A particle in a wavy disc with the harmonics 1 and 5

A hard wall follows (1.5ρ cos t, ρ sin t), with ρ = 1 + 0.15 cos t + 0.1 cos 5t. Bound the lowest eigenvalue λ of the continuum −∇² inside.

Bounds, including those on the sums u and v, are rounded outwards (lower ones down, upper ones up). Percentages come from the printed bounds.

The area is 1.524375π, so Faber–Krahn gives λ ≥ 3.793. In polar coordinates, these two sums solve −∇²ψ = k²ψ exactly, for k = 2 and 2.13:

u = J₀(2r) + 0.36 J₁(2r) cos θ + 0.61 J₂(2r) cos 2θ − 0.38 J₃(2r) cos 3θ − 0.11 J₄(2r) cos 4θ + 5.6 J₅(2r) cos 5θ
v = J₀(2.13r) + 0.46 J₁(2.13r) cos θ + 0.53 J₂(2.13r) cos 2θ − 0.33 J₃(2.13r) cos 3θ − 0.16 J₄(2.13r) cos 4θ + 3.1 J₅(2.13r) cos 5θ

Along the part of the wall that symmetry doesn't repeat, with each term rounded to three decimals and left out if that gives zero:

t | r, θ | u on the wall | v on the wall
0° | 1.875, 0.0° | −0.401 + 0.012 + 0.256 − 0.157 − 0.027 + 0.586 = 0.269 | −0.398 − 0.029 + 0.194 − 0.142 − 0.045 + 0.407 = −0.013
15° | 1.723, 10.1° | −0.372 + 0.057 + 0.266 − 0.124 − 0.016 + 0.269 = 0.080 | −0.397 + 0.030 + 0.216 − 0.116 − 0.028 + 0.190 = −0.105
30° | 1.452, 21.1° | −0.226 + 0.126 + 0.219 − 0.050 − 0.001 − 0.055 = 0.013 | −0.290 + 0.130 + 0.191 − 0.048 − 0.002 − 0.040 = −0.059
45° | 1.320, 33.7° | −0.115 + 0.138 + 0.109 + 0.018 + 0.007 − 0.136 = 0.021 | −0.190 + 0.155 + 0.098 + 0.017 + 0.012 − 0.099 = −0.007
60° | 1.289, 49.1° | −0.086 + 0.112 − 0.040 + 0.074 + 0.009 − 0.052 = 0.017 | −0.162 + 0.129 − 0.036 + 0.073 + 0.015 − 0.038 = −0.019
75° | 1.182, 68.1° | 0.021 + 0.071 − 0.187 + 0.066 + 0.080 = 0.051 | −0.057 + 0.085 − 0.172 + 0.066 − 0.001 + 0.059 = −0.020
90° | 1.000, 90.0° | 0.224 − 0.215 − 0.004 = 0.005 | 0.150 − 0.202 − 0.007 = −0.059
105° | 0.900, 111.9° | 0.340 − 0.078 − 0.135 − 0.034 − 0.023 = 0.070 | 0.272 − 0.100 − 0.128 − 0.035 − 0.017 = −0.008
120° | 1.002, 130.9° | 0.221 − 0.136 − 0.031 − 0.041 + 0.004 + 0.017 = 0.034 | 0.147 − 0.170 − 0.029 − 0.042 + 0.007 + 0.012 = −0.075
135° | 1.230, 146.3° | −0.028 − 0.152 + 0.103 − 0.015 + 0.005 + 0.099 = 0.012 | −0.106 − 0.178 + 0.094 − 0.015 + 0.010 + 0.073 = −0.122
150° | 1.332, 158.9° | −0.126 − 0.152 + 0.211 + 0.042 − 0.001 + 0.038 = 0.012 | −0.200 − 0.171 + 0.189 + 0.042 − 0.002 + 0.028 = −0.114
165° | 1.220, 169.9° | −0.019 − 0.181 + 0.250 + 0.067 − 0.006 − 0.062 = 0.049 | −0.097 − 0.213 + 0.228 + 0.067 − 0.010 − 0.046 = −0.071
180° | 1.125, 180.0° | 0.083 − 0.197 + 0.247 + 0.065 − 0.006 − 0.068 = 0.124 | 0.004 − 0.240 + 0.228 + 0.065 − 0.010 − 0.050 = −0.003

A fine grid with a bound on the second derivative proves u ≥ 0.0028 and v ≤ −0.0020 on the whole wall. As v(0) = 1, a nodal domain of v lies inside, so λ ≤ 2.13² = 4.5369. If u were negative somewhere inside, that nodal domain would have the level 2², and so by Faber–Krahn an area of at least 1.445π. For r ≤ 0.3, |Jₘ(x)| ≤ (x/2)ᵐ/m! gives u ≥ J₀(0.6) − 0.138 > 0. The remaining area 1.434375π is too small. So u is positive, and by Barta λ ≥ 2² = 4. Linear programs for the coefficients, which must leave a margin for the gaps in the grid, give:

highest order | lower | upper | gap/upper | time
0 | 1.64 | none found | – | 0.2 s
1 | 2.21 | 5.79 | 62% | 0.4 s
2 | 3.41 | 4.96 | 31% | 0.4 s
4 | 3.63 | 4.77 | 24% | 0.7 s
7 | 4.07 | 4.42 | 7.9% | 1.0 s
11 | 4.16 | 4.32 | 3.7% | 1.4 s
17 | 4.18 | 4.30 | 2.8% | 2.1 s

The best lower bound, 4.18, beats Faber–Krahn by 10%.